Is there a gap in a chain of 4 species with biased exchange?

Each site of an infinite chain has the states |0⟩, |1⟩, |2⟩, |3⟩, and H = Σhᵢ, where hᵢ acts on 2 consecutive sites as P₁ + P₂ + P₃ + P₄ + P₅ + P₆ + (1/2)P₇, with orthogonal projectors on
P₁: |01⟩ − 4|10⟩
P₂: 2|02⟩ − |20⟩
P₃: 2|03⟩ − 3|30⟩
P₄: 2|12⟩ − 3|21⟩
P₅: |13⟩ − 4|31⟩
P₆: |23⟩ − 3|32⟩
P₇: the span of |11⟩, |22⟩, |33⟩
Bound Δ, the infimum of the positive spectrum over all finite defects and domain walls between zero-energy states.

All bounds are rounded outwards (lower ones down, upper ones up). The percentage width comes from the printed bounds, as does the percentage after “at least”, which is rounded down.

The moves conserve the counts N(1), N(2) and N(3). Up to period 3, the repeating pattern on which no term acts is 0.

Upper bounds. H maps a finite defect in such patterns only to other shapes and positions of it, and any positive level among these is at least Δ (z is the Bloch phase per step, tried at ±1). A search of hundreds of defects for low levels gave these examples:
- …000 1 000… only hops, in steps of 1. On it 17H = 17 − 4z − 4z⁻¹. At z = 1 this is 9/17.
- …000 2 000… only hops, in steps of 1. On it 5H = 5 − 2z − 2z⁻¹. At z = 1 this is 1/5.
- …000 3 000… only hops, in steps of 1. On it 13H = 13 − 6z − 6z⁻¹. At z = 1 this is 1/13.

On 3 sites, h₁+h₂ splits the strings on which it acts into connected classes. Those with the lowest nonzero levels are:
011 101 110 (and 2 more with this spectrum): [[19,−8,0], [−8,34,−8], [0,−8,49]]/34, characteristic polynomial (x − 1)(1156x² − 2312x + 803), eigenvalues (34 − √353)/34, 1, (34 + √353)/34
012 021 102 120 201 210: [[405,−510,−260,0,0,0], [−510,1649,0,0,−442,0], [−260,0,1924,−442,0,0], [0,0,−442,561,0,−510], [0,−442,0,0,286,−260], [0,0,0,−510,−260,1805]]/1105, characteristic polynomial x(x − 2)(221x² − 442x + 105)², eigenvalues 0, 0.276 (×2), 1.72 (×2), 2
022 202 220: [[13,−4,0], [−4,10,−4], [0,−4,7]]/10, characteristic polynomial (x − 1)(100x² − 200x + 59), eigenvalues (10 − √41)/10, 1, (10 + √41)/10
033 303 330 (and 2 more with this spectrum): [[21,−12,0], [−12,26,−12], [0,−12,31]]/26, characteristic polynomial (x − 1)(676x² − 1352x + 363), eigenvalues (26 − √313)/26, 1, (26 + √313)/26
223 232 322 (and 1 more with this spectrum): [[6,−3,0], [−3,10,−3], [0,−3,14]]/10, characteristic polynomial (x − 1)(50x² − 100x + 33), eigenvalues (10 − √34)/10, 1, (10 + √34)/10

Lower bounds. Let εₘ be the least nonzero level of m consecutive terms with open ends. Terms more than 1 apart commute, so their products are ≥ 0, and ‖h‖ ≤ 1. Squaring the block and adding its translates, as Knabe did, then gives Δ ≥ (mεₘ − 1)/(m − 1), which no length below makes positive. More flexibly, a semidefinite program makes Σᵢⱼhᵢhⱼ/(m − |i − j|) − γΣhᵢ/m + Y⊗1 − 1⊗Y ≥ 0 on the block, where Y acts on the excited states of m − 1 terms, within each class of strings that they connect. Over all translates Y cancels and only distant products are missing, so H² ≥ γH and Δ ≥ γ.
m | largest matrix | εₘ ≥ | in the class of | unknowns in Y | γ | seconds
2 | 6 | 0.2755 | 012 | 9 | fails (≈ −0.45) | 0.04
3 | 24 | 0.1614 | 0012 | 126 | 0.0620 | 0.2
4 | 60 | 0.1311 | 00122 | 1413 | 0.0769230 | 1
5 | 180 | 0.1206 | 000122 | – | not run | 0.2

What mattered at m = 4. Each version of that inequality is limited by a worst block state (uncertified), whose products at distance 0, 1, … add up to about the best γ, in units of its energy. With Y = 0 it has 4, 19, 46, 31% of its energy on successive terms, whereas Y forces equal shares.
version | % of its energy in the leading parts of h | products by distance | γ
Y = 0 | P₂: 65, P₄: 34, P₁: 1 | 1.000, −1.161, 0.010, 0.001 | none
no products beyond distance 1 | P₄: 39, P₁: 32, P₂: 29 | 1.000, −1.075 | none
full | P₃: 100 | 1.0000, −0.9231, ≈0, ≈0 | 0.0769230

So 0.0769230 ≤ Δ ≤ 1/13, a width of under 0.001% of the upper bound. The level ε₅ exceeds Δ by at least 56%.